Extending a lower bound as orbitals are added: 8 electrons in 7 orbitals of the anion C#C[N-]CN with its C2–N3 bond stretched to 1.80 Å

The anion C₃H₅N₂⁻ (SMILES C#C[N-]CN, with its heavy atoms numbered from the left), with its C2–N3 bond stretched from 1.30 to 1.80 Å. Bond lengths in Å: C1–C2 1.23. We keep 8 electrons in 7 localized RHF/6-31G* orbitals, and freeze the other 30. Filled in the mean field: 1 = p(N3), 2 = σ(C2–N3), 3 = π(C1–C2), 4 = π′(C1–C2). Empty: 5 = π*(C1–C2), 6 = π*′(C1–C2), 7 = σ*(C2–N3).

Let a_p and b_p remove an up and a down electron from orbital p, and E_pq = a_p†a_q + b_p†b_q. Then H = Σ h_pq E_pq + ½ Σ (pq|rs) (E_pq E_rs − δ_qr E_ps) is defined by these rounded integrals, with h_pq = h_qp and (pq|rs) = (qp|rs) = (rs|pq). Any others are set to zero. That can drop small repulsion integrals, apart from their mean field, which we add to h. With that and the rounding, this H is only a model of the active space. Energies are in millihartree.
h11 = −2372, h22 = −3084, h33 = −2551, h44 = −2594, h55 = −2419, h66 = −2383, h77 = −2537, h12 = 4, h13 = −62, h14 = −10, h15 = 35, h16 = 18, h23 = 18, h24 = 42, h25 = −8, h27 = −111, h35 = 259, h37 = −6, h46 = 253, h47 = 12, h57 = 20, h67 = −4
(11|11) = 597, (11|22) = 409, (11|33) = 205, (11|44) = 211, (11|55) = 251, (11|66) = 235, (11|77) = 536, (22|22) = 597, (22|33) = 328, (22|44) = 347, (22|55) = 416, (22|66) = 401, (22|77) = 548, (33|33) = 475, (33|44) = 431, (33|55) = 466, (33|66) = 438, (33|77) = 279, (44|44) = 473, (44|55) = 437, (44|66) = 476, (44|77) = 293, (55|55) = 511, (55|66) = 469, (55|77) = 353, (66|66) = 512, (66|77) = 338, (77|77) = 652
(12|12) = 19, (15|15) = 18, (17|17) = 26, (23|23) = 16, (24|24) = 19, (25|25) = 39, (26|26) = 37, (27|27) = 149, (34|34) = 21, (35|35) = 129, (36|36) = 17, (37|37) = 8, (45|45) = 13, (46|46) = 131, (47|47) = 9, (56|56) = 21, (57|57) = 20, (67|67) = 19
(11|15) = 65, (11|16) = 18, (11|23) = −11, (11|24) = −15, (11|27) = −122, (11|35) = −46, (11|37) = 14, (11|46) = −46, (11|47) = 15, (11|67) = 9, (22|13) = 18, (22|24) = −8, (22|25) = 8, (22|27) = 48, (22|35) = −108, (22|37) = 8, (22|46) = −113, (22|57) = 8, (22|67) = 11, (33|15) = −34, (33|16) = −8, (33|27) = 75, (33|35) = 27, (33|37) = −10, (33|46) = 20, (33|47) = −11, (44|15) = −30, (44|16) = −10, (44|27) = 80, (44|37) = −10, (44|47) = −12, (55|15) = −34, (55|16) = −8, (55|27) = 99, (55|35) = −30, (55|46) = −27, (55|47) = −9, (66|15) = −31, (66|16) = −10, (66|27) = 98, (66|35) = −12, (66|46) = −16, (66|47) = −12, (77|13) = 10, (77|15) = 38, (77|16) = 10, (77|23) = −10, (77|24) = −16, (77|27) = −79, (77|35) = −84, (77|37) = 14, (77|46) = −87, (77|47) = 15, (77|57) = 10, (77|67) = 14
(12|17) = −16, (12|23) = 8, (12|25) = −12, (12|57) = −11, (13|35) = −17, (13|46) = −13, (15|27) = −39, (16|27) = −11, (23|25) = −23, (23|27) = 8, (23|37) = 8, (23|57) = −16, (24|26) = −24, (24|27) = 9, (24|47) = 10, (24|67) = −17, (25|37) = −14, (25|57) = 26, (26|47) = −15, (26|67) = 24, (27|35) = −36, (27|37) = −8, (27|46) = −38, (27|47) = −10, (34|56) = 17, (35|46) = 102, (36|45) = 13, (37|57) = −10, (46|67) = −8, (47|67) = −10

We have numbered the empty orbitals roughly in order of falling occupation, from a preliminary diagonalization of the whole active space. We begin with orbitals 1 to 5, dropping every term of H that has another, and then bring back the others one at a time. H, E₀, the operators and the sums over orbitals always refer to the orbitals kept so far.

E₀ is the lowest energy of this finite-basis H for 8 electrons with total spin 0. ⟨H⟩ is linear in the moments γ_pq = ⟨E_pq⟩ and Γ(pq|rs) = ⟨E_pq E_rs⟩ − δ_qr γ_ps, the spin-free one- and two-electron reduced density matrices (RDMs). As H is real, we can take the state to be real, with γ_pq = γ_qp and Γ(pq|rs) = Γ(rs|pq) = Γ(qp|sr). Minimizing ⟨H⟩ over all values of the moments that meet a chosen set of necessary conditions is a semidefinite program, and gives a lower bound (the variational 2-RDM method, or bootstrap).

Our operators are the excitations E_pq, the triplet excitations M_pq = √6 b_p†a_q, the singlet pairs S_pq = b_q a_p + b_p a_q, the triplet pairs T_pq = √6 a_q a_p, the hole pairs S† and T†, and c_p = √2 a_p and c†. The square roots only clear fractions. Averaging a state over all directions of its spin leaves γ and Γ unchanged, so we always do so, for trial states too. Then γ and Γ determine the averages of our operators' products. Normal ordering gives
⟨E_pq†E_rs⟩ = δ_pr γ_qs + Γ(qp|rs)
⟨S_pq†S_rs⟩ = Γ(pr|qs) + Γ(ps|qr)
⟨T_pq†T_rs⟩ = Γ(pr|qs) − Γ(ps|qr)
For holes, add 2δ_pq w_rs + 2δ_rs w_pq − δ_ps w_rq − δ_rq w_ps to each Γ(pq|rs), where w = δ − γ.

The N-representability conditions that we impose are:
- Sum rules, two for the number of electrons and one for the total spin: Σ γ_pp = 8, Σ_r Γ(pq|rr) = 7γ_pq and Σ_r Γ(pr|rq) = −2γ_pq.
- Box bounds: 0 ≤ γ_pp ≤ 2, 0 ≤ Γ(pp|qq) ≤ 4, and any other γ is within ±1 and Γ within ±2.
- ⟨A†A⟩ ≥ 0 for each single operator A above.
- The square O†O has ⟨O†O⟩ ≥ 0 for every real combination O of the operators in a chosen basis, so that their moment matrix ⟨A†B⟩ is positive semidefinite. It has a block for each type of operator, and the constant 1 counts as type E. Complete blocks give the P (S, T), Q (S†, T†) and G (E, M) conditions. With only two holes, as at the start, Q alone would already be exact.

This H is small enough to diagonalize, so we do that first. To make a trial state, we take the main kets of the exact lowest state, and optimize and round their amplitudes. This trial state, which we don't normalize, gives an upper bound. In its kets, pq creates the singlet pair a_p†b_q† + a_q†b_p†, and pp creates a_p†b_p†.
ψ = 100|11 22 33 44⟩ − 16|11 22 44 55⟩ − 3|11 33 44 55⟩ − 2|11 22 35 44⟩ − |22 33 44 55⟩
Its energy is U ≈ −11507.903, and its correlation energy, counted from its first ket, is 22. The orbitals hold 2.00, 2.00, 1.95, 2.00 and 0.05 electrons. By the gap we mean U minus the lower bound, and by a gain or loss a rise or fall of the lower bound. We also solve with complete blocks beforehand, and use that bound and E₀ to judge our progress and decide when to stop.

We start with the operators that come nearest to annihilating ψ, those whose ⟨A†A⟩ in ψ is under 0.7 times its average over all states with this number and spin:
Block E: all but the constant, E11, E22, E33, E44, E51, E52, E53 and E54
Block M: all but M51, M52, M53 and M54
Block S: S15, S25, S35, S45, S55
Block S†: all but S55†
Block T: T15, T25, T35, T45
Block c: c5
Block c†: all but c5†
The bound is then −11888.

At each step we look for single operators or small groups that would rule out the current minimizer, and shortlist them, mainly by cheap estimates that use ψ. We try each candidate by solving again, and keep the one that raises the bound most per operator. Those that we show or work through are picked afterwards: the winner, and a sample that favours large gains and violations. Choices are made before rounding, and ties or very near ties are broken arbitrarily. Gains, losses and computed bounds follow from the rounded gaps, so a very small gain or loss shows as zero. Moments, matrix entries, weights and other diagnostics are each rounded from unrounded values, so they can disagree in the last digits, or show as zero when small. Numbers are computed in floating point unless they are called proved. Proved bounds are rounded outwards, and the windows between them come from the printed numbers, as do percentages. By the minimizer we mean the optimal moments, taken near their analytic centre if they aren't unique.

The dual solution is a certificate: it writes ⟨H⟩ as the bound plus nonnegative terms, such as weighted squares. A term's slack is its value in ψ, so the slacks add up to the gap and show where the bound, or ψ, falls short. In a tight certificate, an operator's square can therefore have a large weight only if the operator nearly annihilates ψ. A certificate's split into squares isn't unique, so squares that we quote in different places can come from different splits.

Step 1. The gap is 380. We try 38 candidates, and show 9.
Terms with most slack, taking at most one from each block: 129(2 + Γ(35|35)) has 218; 39(2 + Γ(25|25)) has 76.
(a) The minimizer has Γ(35|35) = −2 (−0.31 in ψ; coefficient 129 in ⟨H⟩, counting every term with this moment), γ33 = 2, γ55 = 0 and Γ(35|53) = 0. For O = E35 + 0.6 E53,
⟨O†O⟩ = [γ55 + Γ(35|53)] + 0.36[γ33 + Γ(35|53)] + 1.2Γ(35|35) = 0.00 + 0.72 − 2.40 = −1.68, against 0.38 in ψ.
Adding E53 would constrain Γ(35|35) and γ35, whose box-bound terms have slack 218 + 0 = 218. It gains 227.
(b) The minimizer has Γ(15|15) = −2 (−0.02 in ψ; coefficient 18 in ⟨H⟩), Γ(25|25) = −2 (−0.06 in ψ; coefficient 39 in ⟨H⟩), γ11 = 2, γ22 = 2, Γ(11|11) = 2, Γ(12|12) = 0, Γ(22|22) = 2 and Γ(55|55) = 0. For O = S11† + S22† + S55†,
⟨O†O⟩ = [4 − 4γ11 + 2Γ(11|11)] + [4 − 4γ22 + 2Γ(22|22)] + [4 − 4γ55 + 2Γ(55|55)] + 4Γ(12|12) + 4Γ(15|15) + 4Γ(25|25) = 0.00 + 0.00 + 4.00 + 0.00 − 8.00 − 8.00 = −12.00, against 3.6 in ψ.
Adding S55† would constrain Γ(35|35), Γ(25|25), Γ(15|15), Γ(45|45) and 2 more, whose box-bound terms have slack 218 + 76 + 36 + 26 + 1 = 357. It gains 380.
(c) The minimizer has Γ(15|22) = −2 (0.00 in ψ; coefficient 0 in ⟨H⟩), Γ(12|25) = 1 (0.00 in ψ; coefficient −24 in ⟨H⟩), Γ(11|22) = 4, Γ(12|21) = −2, Γ(22|55) = 0 and Γ(25|52) = 0. For O = T25 − 0.4 T12,
⟨O†O⟩ = [Γ(22|55) − Γ(25|52)] + 0.16[Γ(11|22) − Γ(12|21)] − 0.8[Γ(12|25) − Γ(15|22)] = 0.00 + 0.96 − 2.40 = −1.44, against 1.1 in ψ.
Adding T12 would constrain Γ(15|22), whose box-bound term has slack 1. It gains 2.
Gains from other candidates: E22 and E51 → 39; E54 → 29; M51 → 40; M52 → 81; M53 → 241; S11, S22 and S33 → 345.
We keep S55†, which puts a singlet pair into π*(C1–C2). To see why S33† and S55† go together, note that S33†|11 22 44 55⟩ = S55†|11 22 33 44⟩. These kets have amplitudes −16 and 100 in ψ, so they cancel in S33† + 0.16 S55†. Its square averages to 0 in ψ, against 0.10 for S33† alone. The new certificate has S55† in the square of S33† + 0.3 S22† + 0.17 S55† + 0.14 S11† + …, with weight 188, and its cross terms with S55† supply all of the coefficient 129 of Γ(35|35) in ⟨H⟩.

With 1 operator added, the gap is 0.261. We stop here, and accept this gap against the 0.248 that complete blocks would leave. We try removing each operator in turn, and drop 34 that add little. We keep these, with a gap of 0.276:
Complete blocks: S†
Block E: E12, E13, E14, E21, E23, E31, E34, E43, E45, E55
Block M: M11, M13, M15, M22, M31, M33, M35, M55

The sum-of-squares certificate for the conditions that we chose, rounded to rational numbers and verified in exact arithmetic, proves E₀ ≥ −11508.180.

With the trial state, we have proved −11508.180 ≤ E₀ ≤ −11507.902, a window of 0.278, or 1.3% of ψ's correlation energy. Our earlier diagonalization gave E₀ ≈ −11508.151, so the lower bound is off by 0.029 and the upper by 0.249.

Now bring back orbital 6, π*′(C1–C2). That can lower E₀, so the last lower bound need not hold.

As before, we first diagonalize H, solve with complete blocks, and make a trial state:
ψ = 200|11 22 33 44⟩ − 26|11 22 33 66⟩ − 26|11 22 44 55⟩ − 11|11 22 35 46⟩ + 7|11 22 55 66⟩ + 5|11 22 34 56⟩ − 5|11 22 35 44⟩ − 5|11 33 44 55⟩ − 5|11 33 44 66⟩ − 4|11 22 44 66⟩ − 3|11 22 33 55⟩ − 2|11 22 46 55⟩ − 2|22 33 44 55⟩ + |11 22 33 46⟩ − |13 22 44 55⟩
Its energy is U ≈ −11550.641, and its correlation energy, counted from its first ket, is 65. The orbitals hold 2.00, 2.00, 1.94, 1.95, 0.06 and 0.06 electrons, each rounded separately.

With the basis that we have, the bound is −14417.

No operator in the basis acts on the new orbital yet. So for as long as box bounds account for over 30% of the gap, we try whole classes of operators that do, and keep the class that gains most per operator if it closes at least a fifth of the gap. The gap is 2866.
The off-diagonal moments that lower the minimizer's energy most, relative to ψ, are Γ(22|35) = 2 (−0.08 in ψ; coefficient −216 in ⟨H⟩), Γ(22|46) = 2 (0.03 in ψ; coefficient −226 in ⟨H⟩) and Γ(35|64) = −2 (0.07 in ψ; coefficient 204 in ⟨H⟩).
add | gain
E16, E26, E36, E46, E56 | 396
E16, E26, E36, E46, E56, E61, E62, E63, E64, E65, E66 | 927
E61, E62, E63, E64, E65 | 365
M16, M26, M36, M46, M56 | 619
M16, M26, M36, M46, M56, M61, M62, M63, M64, M65, M66 | 1110
M61, M62, M63, M64, M65 | 525
S16, S26, S36, S46, S56, S66 | 163
S16†, S26†, S36†, S46†, S56†, S66† | 1425
T16, T26, T36, T46, T56 | 93
T16†, T26†, T36†, T46†, T56† | 61
We keep S16†, S26†, S36†, S46†, S56† and S66†.

The gap is 1441.
Slack in each block or other part of the certificate, leaving out any that rounds to zero: box bounds 1336, single operators 15, E 2, M 6, S† 82.
Off the diagonal, the energy is lowered most by Γ(22|46) = 2 (0.03 in ψ; coefficient −226 in ⟨H⟩), Γ(35|64) = −2 (0.07 in ψ; coefficient 204 in ⟨H⟩), Γ(22|35) = 1.57 (−0.08 in ψ; coefficient −216 in ⟨H⟩) and Γ(35|46) = −2 (−0.26 in ψ; coefficient 204 in ⟨H⟩).
add | gain
E16, E26, E36, E46, E56 | 446
E16, E26, E36, E46, E56, E61, E62, E63, E64, E65, E66 | 574
E61, E62, E63, E64, E65 | 521
M16, M26, M36, M46, M56 | 499
M16, M26, M36, M46, M56, M61, M62, M63, M64, M65, M66 | 642
M61, M62, M63, M64, M65 | 304
S16, S26, S36, S46, S56, S66 | 16
T16, T26, T36, T46, T56 | 33
T16†, T26†, T36†, T46†, T56† | 19
We keep E61, E62, E63, E64 and E65.

We try the classes once more, but the one that gains most per operator would close less than a fifth of the gap, so we leave it out.

In tables, O combines the new operators, and perhaps some already in the basis, so that its square has a negative average at the minimizer.

Steps 1 to 8, showing only what we keep:
step | gap | add | O | ⟨O†O⟩ | in ψ | gain
1 | 920 | E35, E46 | E35 + E46 | −3.9 | 0.27 | 512
2 | 408 | E22 | E35 + 0.8 E64 − 0.7 E22 | −2.8 | 2.9 | 171
3 | 236.6 | E33 | E46 + 0.8 E33 − 0.7 E22 | −2.5 | 0.14 | 130.5
4 | 106.1 | E53 | E46 + 0.3 E53 | −0.20 | 0.088 | 50.7
5 | 55.4 | E56 | E56 + E65 | −3.6 | 0.13 | 26.7
6 | 28.65 | 1 | E46 + 0.5 E22 − 1.1 | −0.56 | 0.077 | 18.33
7 | 10.32 | E16 | E16 − 0.7 E55 | −0.14 | 0.046 | 2.48
8 | 7.84 | E36 | E36 + E45 | −0.080 | 0.0056 | 1.38

If a square averages to −v at the minimizer, forcing it up to zero should raise the bound by about kv²/2, where k is its stiffness. A new operator often gains more than that, since it allows other squares too. One extra solve gives the stiffness of every square: 1/k = gᵀ(∇²Φ)⁻¹g, where g is the gradient of that average with respect to the independent moments, and Φ = −μ Σ log det is the interior-point solver's barrier, summed over the blocks and scalar inequalities, at the central path's point with μ = gap/200. These estimates can be a poor guide, so we leave them out at steps where box bounds account for much of the gap.

Step 9. The gap is 6.46. We try 29 candidates, and show 8.
Slack by part: single operators 0.2, E 2.9, M 0.1, S† 3.3.
Terms with most slack: the square of S45† − 0.8 S36† + 0.3 S34† + 0.07 S56† + … with weight 41 has 1.4; the square of E46 + 0.98 E35 + 0.28 E64 + 0.27 E53 + … with weight 167 has 1.2.
add | lowest eigenvector of the enlarged matrix | eigenvalue −v | eigenvector's square in ψ | k | kv²/2 | gain
E26 | 0.7 E26 + 0.6 E16 − 0.3 E46 − 0.2 E36 + … | −0.37 | 0.001 | 0.11 | 0.01 | 0.03
E54 | 0.9 E45 − 0.3 E34 − 0.3 E56 + 0.06 E54 + … | −0.0073 | 0.010 | 1400 | 0.04 | 0.26
E66 | 0.7 E66 − 0.5 E12 − 0.5 E21 + 0.1 E23 + … | −0.41 | 0.039 | 0.044 | <0.01 | 0.12
M51 | 0.8 M15 + 0.6 M13 + 0.2 M22 − 0.016 M51 + … | −0.0012 | 0.0012 | 16000 | 0.01 | 0.06
M53 | 0.8 M35 + 0.3 M22 − 0.3 M33 − 0.1 M53 + … | −0.0040 | 0.0068 | 1300 | 0.01 | 0.05
T35, T46 | 0.7 T46 + 0.7 T35 | −0.024 | 0.0043 | 840 | 0.24 | 0.25
T16†, T26† | 0.7 T26† − 0.7 T16† | −0.63 | 0.002 | 0.021 | <0.01 | 0.00
T35†, T46† | 0.7 T35† + 0.7 T46† | −0.032 | 0.0004 | 1100 | 0.56 | 0.45
We keep E54, which moves an electron from π′(C1–C2) to π*(C1–C2). The new certificate has E54 in the square of E45 − 0.75 E43 + 0.58 E36 + 0.05 E54 + …, with weight 36, and its cross terms with E54 supply 3.7 of the coefficient 13 of Γ(45|45) in ⟨H⟩.

Step 10. The gap is 6.20. We try 48 candidates, and show 8.
add | eigenvector | −v | in ψ | k | kv²/2 | gain
E24 | 0.7 E24 + 0.5 E65 − 0.4 E14 − 0.2 E55 + … | −0.59 | 0.015 | 0.063 | 0.01 | 0.02
E26 | 0.7 E26 − 0.5 E45 + 0.4 E16 − 0.2 E46 + … | −0.61 | 0.002 | 0.063 | 0.01 | 0.02
E44 | 0.6 E44 + 0.5 E12 + 0.5 E21 − 0.2 E22 + … | −0.39 | 0.031 | 0.057 | <0.01 | 0.15
E66 | 0.7 E66 − 0.5 E12 − 0.5 E21 − 0.1 E23 + … | −0.46 | 0.039 | 0.042 | <0.01 | 0.13
M24 | 0.7 M24 − 0.6 M55 − 0.2 M33 − 0.03 M35 + … | −0.13 | 0.017 | 1.5 | 0.01 | 0.02
S44, S66 | S66 + 0.2 S44 | −0.020 | 0.0081 | 310 | 0.06 | 0.11
T25, T45 | 0.7 T45 − 0.7 T25 | −0.14 | 0.15 | 0.35 | <0.01 | 0.00
T25, T46 | 0.7 T46 + 0.7 T25 | −0.84 | 0.080 | 0.013 | <0.01 | 0.00
We keep E44, which counts the electrons in π′(C1–C2). The new certificate has E44 in the square of E35 + 0.52 E46 + 0.11 E44 − 1.17 + …, with weight 83.

Steps 11 and 12, showing only what we keep:
step | gap | add | O | ⟨O†O⟩ | in ψ | gain
11 | 6.05 | T35†, T46† | T35† + T46† | −0.047 | 0.0007 | 0.30
12 | 5.75 | S33, S44, S55, S66 | S66 + 0.9 S55 + 0.2 S33 + 0.2 S44 | −0.15 | 0.037 | 0.91

With 28 operators added, the gap is 4.84. We stop here, and accept this gap against the 2.651 that complete blocks would leave. We try removing each operator in turn, and drop E21, E23, E61, E62, M11, M31, M33 and M55, which add little. The gap is then 4.99.

The sum-of-squares certificate for the conditions that we chose, rounded to rational numbers and verified in exact arithmetic, proves E₀ ≥ −11555.64.

With the trial state, we have proved −11555.64 ≤ E₀ ≤ −11550.64, a window of 5.00, or 7.7% of ψ's correlation energy. Our earlier diagonalization gave E₀ ≈ −11551.02, so the lower bound is off by 4.62 and the upper by 0.38.

Now bring back orbital 7, σ*(C2–N3).

As before, we first diagonalize H, solve with complete blocks, and make a trial state:
ψ = 200|11 22 33 44⟩ − 26|11 22 33 66⟩ − 26|11 22 44 55⟩ − 23|11 33 44 77⟩ − 11|11 22 35 46⟩ + 8|15 27 33 44⟩ + 7|11 22 55 66⟩ − 7|22 33 44 77⟩ − 6|11 24 33 67⟩ − 6|11 27 33 44⟩ + 5|11 22 34 56⟩ − 5|11 22 35 44⟩ − 5|11 23 44 57⟩ − 5|11 33 44 55⟩ − 5|15 22 33 44⟩ − 4|11 22 44 66⟩ − 4|11 33 44 66⟩ − 3|11 22 33 55⟩ + 3|11 33 66 77⟩ + 3|11 44 55 77⟩ − 2|11 22 46 55⟩ + 2|11 35 46 77⟩ − 2|13 22 44 55⟩ − 2|16 22 33 44⟩ + 2|16 27 33 44⟩ − 2|22 33 44 55⟩ + |11 23 57 66⟩ + |11 24 55 67⟩ + |13 27 46 55⟩ − |15 27 33 66⟩
Its energy is U ≈ −11579.630, and its correlation energy, counted from its first ket, is 94. The orbitals hold 1.99, 1.96, 1.94, 1.94, 0.07, 0.06 and 0.04 electrons.

With the basis that we have, the bound is −18371.

The gap is 6791.
Terms with most slack: 281(2 − Γ(11|27)) has 592; 215(2 − Γ(27|77)) has 429; 161(2 + Γ(27|55)) has 320.
Off the diagonal, the energy is lowered most by Γ(11|27) = 2 (−0.10 in ψ; coefficient −244 in ⟨H⟩), Γ(27|55) = −2 (0.00 in ψ; coefficient 198 in ⟨H⟩), Γ(27|66) = −2 (0.00 in ψ; coefficient 196 in ⟨H⟩) and Γ(46|77) = 2 (0.00 in ψ; coefficient −174 in ⟨H⟩).
add | gain
E17, E27, E37, E47, E57, E67 | 2310
E17, E27, E37, E47, E57, E67, E71, E72, E73, E74, E75, E76, E77 | 3677
E71, E72, E73, E74, E75, E76 | 1818
M17, M27, M37, M47, M57, M67 | 611
M17, M27, M37, M47, M57, M67, M71, M72, M73, M74, M75, M76, M77 | 2188
M71, M72, M73, M74, M75, M76 | 525
S17, S27, S37, S47, S57, S67, S77 | 1205
S17†, S27†, S37†, S47†, S57†, S67†, S77† | 4006
T17, T27, T37, T47, T57, T67 | 46
T17†, T27†, T37†, T47†, T57†, T67† | 260
We keep S17†, S27†, S37†, S47†, S57†, S67† and S77†.

The gap is 2785.
Terms with most slack: 235(2 + Γ(12|71)) has 481; the square of S27† − 0.72 S77† − 0.29 S22† − 0.12 S47† + … with weight 137 has 238.
Off the diagonal, the energy is lowered most by Γ(11|27) = 2 (−0.10 in ψ; coefficient −244 in ⟨H⟩), Γ(27|55) = −2 (0.00 in ψ; coefficient 198 in ⟨H⟩), Γ(27|66) = −2 (0.00 in ψ; coefficient 196 in ⟨H⟩) and Γ(35|77) = 2 (0.00 in ψ; coefficient −168 in ⟨H⟩).
add | gain
E17, E27, E37, E47, E57, E67 | 1128
E17, E27, E37, E47, E57, E67, E71, E72, E73, E74, E75, E76, E77 | 1423
E71, E72, E73, E74, E75, E76 | 816
M17, M27, M37, M47, M57, M67 | 314
M17, M27, M37, M47, M57, M67, M71, M72, M73, M74, M75, M76, M77 | 575
M71, M72, M73, M74, M75, M76 | 104
S17, S27, S37, S47, S57, S67, S77 | 74
T17, T27, T37, T47, T57, T67 | 263
T17†, T27†, T37†, T47†, T57†, T67† | 163
We keep E17, E27, E37, E47, E57 and E67.

We try the classes once more, but the one that gains most per operator would close less than a fifth of the gap, so we leave it out.

Step 1. The gap is 1657. We try 30 candidates, and show 7.
Terms with most slack: the square of S77† − 0.57 S27† + 0.25 S22† + 0.06 S37† + … with weight 123 has 436; 109(2 − Γ(11|27)) has 229; 65(2 + Γ(15|77)) has 130.
(a) The minimizer has Γ(27|66) = −2 (0.00 in ψ; coefficient 196 in ⟨H⟩), γ66 = 0.48, γ77 = 1.03, Γ(27|72) = −0.63 and Γ(66|66) = 0.03. For O = E27 + E66,
⟨O†O⟩ = [γ77 + Γ(27|72)] + [γ66 + Γ(66|66)] + 2Γ(27|66) = 0.40 + 0.51 − 4.00 = −3.09, against 0.14 in ψ.
Adding E66 would constrain Γ(27|66), whose box-bound term has slack 73. It gains 970.
(b) The minimizer has Γ(15|27) = 2 (0.15 in ψ; coefficient −78 in ⟨H⟩), γ11 = 0.97 and Γ(15|51) = −0.56. For O = E27 − E51,
⟨O†O⟩ = [γ77 + Γ(27|72)] + [γ11 + Γ(15|51)] − 2Γ(15|27) = 0.40 + 0.41 − 4.00 = −3.19, against 1.7 in ψ.
Adding E51 would constrain Γ(15|27) and Γ(15|22), whose box-bound terms have slack 74 + 3 = 77. It gains 192.
Gains from other candidates: E11 → 563; E25 → 55; E26 → 10; T12†, T17† and T25† → 631; T27† → 16.
We keep E66, which counts the electrons in π*′(C1–C2). The sum E44 + E66 counts the electrons in π′(C1–C2) and π*′(C1–C2) together, and that number fluctuates much less than its parts: its variance is 0.0043 in ψ, against 0.091 for E66 alone. The new certificate has E66 in the square of E66 + 0.98 E44 + 0.9 E33 − 4.62 + …, with weight 247.

Step 2. The gap is 687. We try 31 candidates, and show 13.
Slack by part: box bounds 321, single operators 8, E 63, M 1, S† 294.
Terms with most slack: 73(2 − Γ(15|27)) has 135; the square of S57† + 0.66 S17† − 0.55 S37† − 0.54 S22† + … with weight 31 has 98; 37(2 + Γ(15|77)) has 73.
(a) The minimizer has Γ(55|67) = −0.30 (0.00 in ψ; coefficient 0 in ⟨H⟩), Γ(67|67) = −0.47 (0.00 in ψ; coefficient 19 in ⟨H⟩), Γ(67|76) = −0.18 (0.00 in ψ; coefficient 19 in ⟨H⟩), γ55 = 0.26, γ66 = 0.24, γ77 = 0.82 and Γ(55|55) = 0.08. For O = E76 + 0.6 E55 + 0.6 E67,
⟨O†O⟩ = [γ66 + Γ(67|76)] + 0.36[γ55 + Γ(55|55)] + 0.36[γ77 + Γ(67|76)] + 1.92Γ(55|67) + 1.2Γ(67|67) = 0.06 + 0.12 + 0.23 − 0.58 − 0.56 = −0.73, against 0.12 in ψ.
Adding E76 gains 16.
(b) The minimizer has Γ(23|75) = 2 (0.00 in ψ; coefficient −32 in ⟨H⟩) and Γ(25|73) = −1.97 (0.00 in ψ; coefficient −28 in ⟨H⟩). For A = T27† and B = T35†,
⟨A†A⟩ = 6 − 3γ22 − 3γ77 + Γ(22|77) − Γ(27|72) = 0
⟨A†B⟩ = Γ(23|75) − Γ(25|73) = 3.97, ⟨B†B⟩ = 6 − 3γ33 − 3γ55 + Γ(33|55) − Γ(35|53) = 0.05
So O = A − B has ⟨O†O⟩ = −7.9, against 0.02 in ψ.
Adding T27† would constrain Γ(23|75) and Γ(24|76), whose box-bound terms have slack 8 + 8 = 16. It gains 16.
(c) The minimizer has Γ(15|22) = −1.24 (−0.10 in ψ; coefficient 0 in ⟨H⟩), Γ(15|44) = 0.91 (−0.10 in ψ; coefficient −60 in ⟨H⟩), γ22 = 1.71, γ44 = 1.83, Γ(15|51) = −0.20, Γ(22|22) = 1.47, Γ(22|44) = 3.31 and Γ(44|44) = 1.69. For O = E15 + 0.7 E22 − 0.7 E44,
⟨O†O⟩ = [γ55 + Γ(15|51)] + 0.49[γ22 + Γ(22|22)] + 0.49[γ44 + Γ(44|44)] + 1.4Γ(15|22) − 1.4Γ(15|44) − 0.98Γ(22|44) = 0.06 + 1.56 + 1.72 − 1.74 − 1.27 − 3.24 = −2.91, against 0.09 in ψ.
Adding E15 gains 279.
Gains from other candidates: E23 → 18; E25 → 49; E26 → 17; E51 → 335; E77 → 50; M17, M25 and M57 → 100; M72 → 33; S15 → 21; S77 → 10; T12 and T57 → 121.
We keep E51, which moves an electron from p(N3) to π*(C1–C2). The new certificate has E51 in the square of E44 + 0.99 E66 + 0.66 E27 − 0.29 E51 − 4.35 + …, with weight 207, and its cross terms with E51 supply all of the coefficient −78 of Γ(15|27) in ⟨H⟩.

Steps 3 to 14, showing only what we keep:
step | gap | add | O | ⟨O†O⟩ | in ψ | gain
3 | 352 | E15 | E15 + 0.9 E17 | −1.4 | 0.02 | 94
4 | 258.1 | E72 | E16 − 0.7 E72 | −1.7 | 0.91 | 74.0
5 | 184.1 | E25 | E25 + E37 | −3.9 | 0.01 | 60.9
6 | 123.2 | E11 | E11 − 0.9 E44 + 0.9 E46 − 0.9 E57 | −1.0 | 0.23 | 25.6
7 | 97.6 | S77 | S55 + S77 | −5.2 | 0.15 | 22.3
8 | 75.3 | E26 | E26 + E47 | −3.8 | <0.01 | 17.5
9 | 57.8 | E76 | E76 − 0.8 E46 | −0.22 | 0.11 | 6.0
10 | 51.8 | E75 | E37 − E75 | −0.36 | 0.067 | 4.7
11 | 47.1 | E24 | E24 − 0.6 E11 + 0.6 E33 | −0.13 | 0.082 | 3.6
12 | 43.5 | E52 | E17 + 0.9 E25 + 0.5 E57 + 0.3 E52 | −0.11 | 0.12 | 3.1
13 | 40.4 | E62 | E47 − 0.9 E17 − 0.2 E62 | −0.076 | 0.055 | 2.4
14 | 38.0 | E23 | E23 − 0.9 E57 + 0.5 E12 | −0.077 | 0.066 | 2.4

With 27 operators added, the gap is 35.6. We stop here to keep the program small. We try removing each operator in turn, and drop 10 that add little. We keep these, with a gap of 37.6:
Block E: all but E21, E32, E41, E42, E43, E61, E63, E65, E71, E73, E74 and E77
Block S: S33, S44, S55, S66
Block S†: all but S14† and S16†
Block T†: T35†, T46†

The sum-of-squares certificate for the conditions that we chose, rounded to rational numbers and verified in exact arithmetic, proves E₀ ≥ −11617.3. These are some of its main squares:
weight | operator | slack
249 | E33 + 0.95 E55 + 0.93 E44 − 4.59 + … | 4.5
180 | E46 + 0.47 E35 − 0.44 E27 + 0.25 + … | 2.6
134 | E35 − 0.28 E27 + 0.16 E53 + 0.22 + … | 1.2
85 | E27 + 0.26 E22 + 0.24 E66 − 0.63 + … | 2.0
80 | S22† + 0.18 S27† + 0.17 S77† − 0.13 S46† + … | 3.2
The sum E33 + E55 counts the electrons in π(C1–C2) and π*(C1–C2) together, and that number fluctuates much less than its parts: its variance is 0.012 in ψ, against 0.089 for E33 alone.
Since E46 puts an electron into the nearly full π′(C1–C2), it nearly annihilates ψ, and its square averages to only 0.071 there.
Note that E35|11 22 44 55⟩ = E53|11 22 33 44⟩. These kets have amplitudes −26 and 200 in ψ, so they cancel in E35 + 0.13 E53. Its square averages to 0.040 in ψ, against 0.072 for E35 alone.

With the trial state, we have proved −11617.3 ≤ E₀ ≤ −11579.6, a window of 37.7, or 40% of ψ's correlation energy. Our earlier diagonalization gave E₀ ≈ −11582.1, so the lower bound is off by 35.2 and the upper by 2.5.

Here is a summary, with the gaps that complete blocks would leave, alone and with the T1 and T2 conditions (⟨O†O + OO†⟩ ≥ 0 for every cubic O):
orbitals | operators kept | gap | with P, Q and G | with T1 and T2 too
5 | 33 | 0.276 | 0.248 | 0.248
6 | 53 | 4.99 | 2.651 | 0.912
7 | 70 | 37.6 | 15.68 | 3.55